Young-diagram inequalities for an SU(4) strip with two sites, one triangle and one square per cell

For each n ∈ ℤ, the sites aₙ and bₙ have four states (colours), P swaps two sites, and

H = Σₙ [4 P(aₙ, bₙ) + 3 [P(aₙ, aₙ₊₁) + P(aₙ, aₙ₊₂) + P(bₙ, bₙ₊₂)]].

Bound the ground-state energy per cell, e, in exact rationals.

Bounds are rounded outwards (lower ones down, upper ones up), but values after ≈ are rounded to the nearest. The gap and percentages come from the printed bounds.

Averaged over n, let x = ⟨P(aₙ, bₙ)⟩, y = ⟨P(aₙ, aₙ₊₁)⟩, z = ⟨P(aₙ, aₙ₊₂)⟩ and u = ⟨P(bₙ, bₙ₊₂)⟩, so that e = 4x + 3y + 3z + 3u. A block here is two groups of sites, with one coupling inside each and one between them. The sum P(A) of all swaps in a group equals Σ(column − row) over the boxes of its Young diagram, which has at most four rows and is written by row lengths. The swaps across are P(A; B) = P(A ∪ B) − P(A) − P(B), and α⊗β → γ gives the diagrams of A, B and A ∪ B. A block's lowest level, averaged over its images under the lattice's symmetries, is a linear inequality on the means, and a linear program combines these.

Single bonds give x ≥ −1, y ≥ −1, z ≥ −1 and u ≥ −1, so e ≥ −4 − 3 − 3 − 3 = −13. Such blocks of three or four gain nothing in x, y, z and u alone.

Blocks of five sites:
- P(a₁, b₂, a₃, a₄; a₂) is least for [211]⊗[1] → [2111], at −5 + 2 = −3, so x + 2y + z ≥ −3 (the last optimum had −4).
- P(a₁, a₂, b₃, a₅; a₃) is least for [211]⊗[1] → [2111], at −5 + 2 = −3, so x + y + 2z ≥ −3 (was −4).
Then e = 2x + (x + 2y + z) + (x + y + 2z) + 3u ≥ −2 − 3 − 3 − 3 = −11. An optimal point is x = −1, y = −2/3, z = −2/3, u = −1.

Blocks of six sites:
- P(a₁, a₂, b₃, a₄, a₅; a₃) is least for [221]⊗[1] → [2211], at −5 + 2 = −3, tied with [311]⊗[1] → [3111], so x + 2y + 2z ≥ −3 (was −11/3).
Then e = (5/2)x + (3/2)(x + 2y + 2z) + 3u ≥ −5/2 − 9/2 − 3 = −10. An optimal point is x = −1, y = −4/5, z = −1/5, u = −1.

Bring in the uncoupled p = ⟨P(aₙ, bₙ₊₂) + P(bₙ, aₙ₊₂)⟩/2, which must cancel in the end:
- 2P(b₁, a₂, b₃; a₁, a₃) − P(a₁, a₃) is least for [111]⊗[2] → [2111], at 2(−5 + 3 − 1) − 1 = −7, tied with [21]⊗[11] → [2111] and [21]⊗[2] → [221], so 4x + 4y − z + 4p ≥ −7.
- P(a₁, b₁, a₂, b₃, a₅; a₃) is least for [221]⊗[1] → [2211], at −5 + 2 = −3, tied with [311]⊗[1] → [3111], so x + y + 2z + p ≥ −3.
- 2P(b₁, a₃; b₃) − P(b₁, a₃) is least for [11]⊗[1] → [111], at 2(−3 + 1) − (−1) = −3, tied with [2]⊗[1] → [21], so 2x + 2u − p ≥ −3.
- P(b₁, a₃, a₅, b₅; b₃) is least for [211]⊗[1] → [2111], at −5 + 2 = −3, so x + 2u + p ≥ −3.
Then e = (11/8)(x + 2y + 2z) + (1/36)(4x + 4y − z + 4p) + (5/36)(x + y + 2z + p) + (7/8)(2x + 2u − p) + (5/8)(x + 2u + p) ≥ −33/8 − 7/36 − 5/12 − 21/8 − 15/8 = −665/72 ≈ −9.2361. An optimal point is x = −17/18, y = −17/36, z = −5/9, u = −19/24, p = −17/36.

Bring in the uncoupled q = ⟨P(bₙ, bₙ₊₄)⟩, which must cancel in the end:
- 2P(b₁, b₃, a₅; a₃, b₅) − P(a₃, b₅) is least for [111]⊗[2] → [2111], at 2(−5 + 3 − 1) − 1 = −7, tied with [21]⊗[11] → [2111] and [21]⊗[2] → [221], so 4x + 2z + 2u + p + 2q ≥ −7.
- 3P(b₁, a₃, b₅; b₃) − P(b₁, a₃, b₅) is least for [111]⊗[1] → [1111], at 3(−6 + 3) − (−3) = −6, tied with [21]⊗[1] → [211] and [3]⊗[1] → [31], so 3x + 6u − 2p − q ≥ −6.
Then e = (1/28)x + (33/28)(x + 2y + 2z) + (5/42)(4x + 4y − z + 4p) + (1/6)(x + y + 2z + p) + (3/14)(4x + 2z + 2u + p + 2q) + (3/7)(3x + 6u − 2p − q) ≥ −1/28 − 99/28 − 5/6 − 1/2 − 3/2 − 18/7 = −377/42 ≈ −8.9762. An optimal point is x = −1, y = −4/9, z = −5/9, u = −83/126, p = −4/9, q = −4/63.

All two-group blocks of up to six among nine consecutive sites (ordered a₁, b₁, a₂, …), with 13 unknowns, give e ≥ −8.9392 from 10 inequalities, a separate certificate that is not printed. The uncoupled p and q were picked with hindsight, by trying subsets of the means in this program's certificate.

From above, take products of antisymmetrized blocks. A swap is −1 inside one, and between blocks its mean is the chance of equal colours. Periods of 1, 2, 3 and 4 cells were searched.
- Single sites, repeated every three cells: give colour 1 to a₁, b₂, colour 2 to b₁, a₂, colour 3 to a₃ and colour 4 to b₃. Then x = 0, y = 0, z = 0 and u = 0, so e ≤ 0.
- Pairs, repeated every four cells: antisymmetrize a₁b₁ in colours {1, 2}, a₂b₂ in colours {3, 4}, a₃b₃ in colours {3, 4} and a₄b₄ in colours {1, 2}. Then x = −1, y = (2×0 + 2×1/2)/4 = 1/4, z = 0 and u = 0, so e ≤ −13/4 = −3.25.
- Up to four sites, repeated every four cells: antisymmetrize a₁b₁a₃b₃ in a singlet and a₂b₂a₄b₄ in a singlet. Then x = −1, y = 1/4, z = (−2×1 + 2×1/4)/4 = −3/8 and u = (−2×1 + 2×1/4)/4 = −3/8, so e ≤ −11/2 = −5.5.

Numerically, weighted clusters of 8 sites certify e ≥ −9.801 (0.9 s), and a matrix-product state of bond dimension 32 certifies e ≤ −5.609 (21 s). The gap between the rational bounds −8.9392 (from all two-group blocks) and −11/2 is 3.44, about 39% of the best upper bound's depth below the infinite-temperature energy of 3.25.

The matrix-product state has x = −0.920, y = −0.022, z = −0.293, u = −0.328, p = −0.262 and q = 0.313 (uncertified).

With coupling J on the y, z and u bonds, e = 4x + Jy + Jz + Ju. Keep to coupled pairs. Other blocks then matter too:
- P(a₁, a₂, a₄, a₅; a₃) is least for [211]⊗[1] → [2111], at −5 + 2 = −3, so y + z ≥ −3/2.

J | optimal x, y, z, u | e ≥
0 to 8 | −1, −4/5, −1/5, −1 | −4 − 2J
8 to 16 | 0, −9/10, −3/5, −1 | −(5/2)J